One electron in SiH₃¹⁶⁺, with neighbouring nuclei 0.8 bohr apart

Nuclei of charges 14, 1, 1 and 1 are fixed at the corners of a regular tetrahedron of edge 0.8 bohr. In atomic units and in the continuum, an electron has h = −∇²/2 − Σ Zₖ/rₖ. Bound its lowest level E.

Final and intermediate bounds are rounded outwards (lower ones down, upper ones up), with their coefficients rounded in the safe direction. Gaps come from the printed bounds.

1. The united atom. With kinetic shares 14/17, 1/17, 1/17, 1/17, h is an average of atoms of charge 17, so E ≥ −17²/2 = −144.5.

2. A ball around each nucleus. For any vector field F, −∇² ≥ div F − F². Take F outward, of size Z(1 − x²) with x = r/a, in disjoint balls of radius a, and zero outside. In a ball that leaves the potential −W, with W ≤ Z²(1 − x²)²/2 + 2Zx/a + Σ Zₖ/(dₖ − ax), summed over the other nuclei at distances dₖ. That sum is convex, so it lies below its chord. The resulting quartic is convex for x ≥ 0.6, and below that x² − x⁴/2 ≥ 0.82x². Outside the balls the attraction is harmonic, so it peaks on a surface, where it's below W. Hence E ≥ −max W.
Nucleus 1, a = 0.6: the chord runs from 3/0.8 = 3.75 to 3/0.2 = 15, so
W ≤ 101.75 + 57.92x − 196x² + 98x⁴ ≤ max(101.75 + 57.92²/(4·160.72), 61.67) ≤ 107.0.
Nuclei 2, 3 and 4, a = 0.2: the chord runs from 16/0.8 = 20 to 16/0.6 ≤ 26.67, so
W ≤ 20.5 + 16.67x − x² + x⁴/2 ≤ max(20.5 + 0.6·16.67 − 0.36·0.82, 36.67) ≤ 36.7.
So E ≥ −107.

3. A trial state. Put e^(−s) at nucleus 1, with s = 14r. Its kinetic energy is (1/2)·14², and its potential is 14·v(s), with v = 1/s − (1/s + 1)e^(−2s).
Charge 14 at the centre: v = 1.
Charge 3 at distance 0.8: s = 11.2 and v ≥ 0.089285.
So E ≤ (1/2)·14² − 14·(14 + 3·0.089285) ≤ −101.7.

Result: −107 ≤ E ≤ −101.7. Relative to the trial state's total binding, 101.7, the gaps are 42.1% (united atom) and 5.2% (balls). The nuclei repel by 45/0.8 ≥ 56.2, so the total is at least −50.8, above the −98 of separated nuclei.

Second case. Nuclei of charges 14, 1, 1 and 1 are fixed at the corners of a regular tetrahedron of edge 1.65 bohr.

1. The united atom. As in the last case.

2. A ball around each nucleus.
Nucleus 1, a = 1.2375: the chord runs from 3/1.65 ≤ 1.819 to 3/0.4125 ≤ 7.273, so
W ≤ 99.819 + 28.09x − 196x² + 98x⁴ ≤ max(99.819 + 28.09²/(4·160.72), 29.909) ≤ 101.05.
Nuclei 2, 3 and 4, a = 0.4125: the chord runs from 16/1.65 ≤ 9.697 to 16/1.2375 ≤ 12.93, so
W ≤ 10.197 + 8.082x − x² + x⁴/2 ≤ max(10.197 + 0.6·8.082 − 0.36·0.82, 17.779) ≤ 17.78.
So E ≥ −101.05.

3. A trial state. Put e^(−s) at nucleus 1, with s = 14r. Its kinetic energy is (1/2)·14², and its potential is 14·v(s), with v = 1/s − (1/s + 1)e^(−2s).
Charge 14 at the centre: v = 1.
Charge 3 at distance 1.65: s = 23.1 and v ≥ 0.043290.
So E ≤ (1/2)·14² − 14·(14 + 3·0.043290) ≤ −99.81.

Result: −101.05 ≤ E ≤ −99.81. Relative to the trial state's total binding, 99.81, the gaps are 44.8% (united atom) and 1.2% (balls). The nuclei repel by 45/1.65 ≥ 27.27, so the total is at least −73.78, above the −98 of separated nuclei.

Third case. Nuclei of charges 14, 1, 1 and 1 are fixed at the corners of a regular tetrahedron of edge 3 bohr.

1. The united atom. As in the last case.

2. A ball around each nucleus.
Nucleus 1, a = 2.25: the chord runs from 3/3 = 1 to 3/0.75 = 4, so
W ≤ 99 + 15.45x − 196x² + 98x⁴ ≤ max(99 + 15.45²/(4·160.72), 16.45) ≤ 99.38.
Nuclei 2, 3 and 4, a = 0.75: the chord runs from 16/3 ≤ 5.334 to 16/2.25 ≤ 7.112, so
W ≤ 5.834 + 4.445x − x² + x⁴/2 ≤ max(5.834 + 0.6·4.445 − 0.36·0.82, 9.779) ≤ 9.78.
So E ≥ −99.38.

3. A trial state. Put e^(−s) at nucleus 1, with s = 14r. Its kinetic energy is (1/2)·14², and its potential is 14·v(s), with v = 1/s − (1/s + 1)e^(−2s).
Charge 14 at the centre: v = 1.
Charge 3 at distance 3: s = 42 and v ≥ 0.023809.
So E ≤ (1/2)·14² − 14·(14 + 3·0.023809) ≤ −98.99.

Result: −99.38 ≤ E ≤ −98.99. Relative to the trial state's total binding, 98.99, the gaps are 46.0% (united atom) and 0.39% (balls). The nuclei repel by 45/3 = 15, so the total is at least −84.38, above the −98 of separated nuclei.